Closed-form bounds for a C₂₂H₁₆ hydrocarbon with four hexagons in the Hubbard model

The molecule is C₂₂H₁₆, with the SMILES C=C(c1ccccc1)c1cccc2c1ccc1ccccc12. Its 22 carbons, numbered in that order, have one π orbital each, and the 25 bonds are 1–2–…–8, 9–10–…–22, 2–9, 3–8, 9–14, 13–22 and 17–22. The Hamiltonian is H = −t Σ hᵢⱼ + U Σ nᵢ↑nᵢ↓, where hᵢⱼ = Σσ (c†ᵢσ cⱼσ + h.c.) hops along a bond. Here t = 1 and U = 4, so energies are in units of t.

We bracket E₀, the lowest energy of this finite lattice model with 22 π electrons, from the bond graph and its spectrum. Working figures are rounded, while bounds come from interval arithmetic.

Bounds are rounded outwards (lower ones down, upper ones up), and working figures to the nearest. Gaps and percentages come from the printed bounds, and a percentage after “at least” is rounded down.

The graph is bipartite, with the 11 atoms 1, 3, 5, 7, 9, 11, 13, 15, 17, 19 and 21 on one sublattice and 11 on the other, so by Lieb's theorem the ground state has spin 0. Its adjacency matrix A has no zero eigenvalues, and the eigenvalues are ±x, where y = x² solves y¹¹ − 25y¹⁰ + 265y⁹ − … − 100 = 0. So x = 2.4874, 2.2247, 1.9688, 1.5777, 1.5153, 1.2428, 1.1221, 1, 0.8298, 0.6933 and 0.4785. Dropping the repulsion gives E₀ ≥ −2Σx ≥ −30.281.

Langer and Mattis's bound splits H − 22 by spin, into two copies of Tσ + Σsᵢ(nᵢσ − ½), where Tσ is one spin's hopping and sᵢ = 2nᵢ,−σ − 1 = ±1 is conserved. With s the diagonal matrix of those signs, each is at least −½tr√(A² + 1 − (As + sA)). Changing sign on one sublattice reverses only the last term, so by concavity it can be dropped:
E₀ ≥ 22 − tr√(A² + 1) ≈ 22 − 2(2.6809 + 2.4391 + 2.2082 + 1.8679 + 1.8155 + 1.5952 + 1.5030 + 1.4142 + 1.2994 + 1.2168 + 1.1086) = −16.2976, and the certified bound is E₀ ≥ −16.298.

Counting closed walks avoids the eigenvalues. From tr A² = 50, Jensen's inequality gives E₀ ≥ 22 − 22√(25/11 + 1) ≥ −17.800. The graph has 25 bonds, 35 two-bond paths, 50 three-bond paths, seven three-armed stars and four 6-cycles, so tr A⁴ = 2×25 + 4×35 = 190 and tr A⁶ = 2×25 + 12×35 + 6×50 + 12×7 + 12×4 = 902. The Gauss rule with these moments of y = x² has nodes at the roots of 70y² − 431y + 375, 1.04868 and 5.10846, with weights 15.36688 and 6.63312. It can only overestimate √(y + 1), whose fourth derivative is negative, so E₀ ≥ −16.389, which recovers 94% of the 1.502 that Jensen lost.

For upper bounds, let the two spins fill the negative levels of −A with opposite staggered potentials ±Δ. At Δ = 1.5, with ω = √(x² + Δ²), each eigenvalue ±x contributes −x²/ω to the hopping energy and Δ/ω to the total staggered moment.

x | eigenvalues | ω | x²/ω | Δ/ω
2.4874 | 2 | 2.9047 | 2.1301 | 0.5164
2.2247 | 2 | 2.6831 | 1.8446 | 0.5591
1.9688 | 2 | 2.4751 | 1.5661 | 0.6060
1.5777 | 2 | 2.1770 | 1.1434 | 0.6890
1.5153 | 2 | 2.1322 | 1.0769 | 0.7035
1.2428 | 2 | 1.9480 | 0.7929 | 0.7700
1.1221 | 2 | 1.8733 | 0.6721 | 0.8007
1.0000 | 2 | 1.8028 | 0.5547 | 0.8320
0.8298 | 2 | 1.7142 | 0.4017 | 0.8750
0.6933 | 2 | 1.6525 | 0.2909 | 0.9077
0.4785 | 2 | 1.5745 | 0.1454 | 0.9527

The hopping energy is −21.2376, and the moment per atom is m = 0.74655. Each atom's double occupancy is (1 − mᵢ²)/4, and uneven moments only lower the total, so this spin-density wave's repulsion is at most 22(1 − m²) ≈ 9.7386, and E₀ ≤ −11.499. A self-consistent unrestricted determinant reaches −11.543, with |n↑ − n↓| = 0.88 (1), 0.77 (10, 12, 16, 18), 0.76 (4, 5, 6, 7, 8, 11, 15, 19, 20, 21), 0.69 (2), 0.68 (3, 9, 13, 14, 22) and 0.67 (17) on the atoms in brackets.

A product of singlets puts the six-electron ground state on the hexagons {3, 4, 5, 6, 7, 8}, {9, 10, 11, 12, 13, 14} and {17, 18, 19, 20, 21, 22} (at most −3.6687 each) and the two-electron one on 1–2 and 15–16 (2 − √8 = −0.8284 each). The other five bonds average to zero, so E₀ ≤ −12.662.

With the product of singlets, −16.298 ≤ E₀ ≤ −12.662, a gap of 29% of that state's binding energy from separate atoms. A matrix-product state of bond dimension 200 reaches −14.211, so at least 42% of that gap is on the upper side. The ground state is also a trial state at any other U′, with energy E₀ + (U′ − 4)D, where D = Σ⟨nᵢ↑nᵢ↓⟩. Langer and Mattis's bound is −23.380 at U′ = 1.5 and −10.070 at U′ = 8.5, so (−10.070 + 14.211)/4.5 ≤ D ≤ (−14.211 + 23.380)/2.5. The mean double occupancy D/22 therefore lies between 0.041 and 0.167.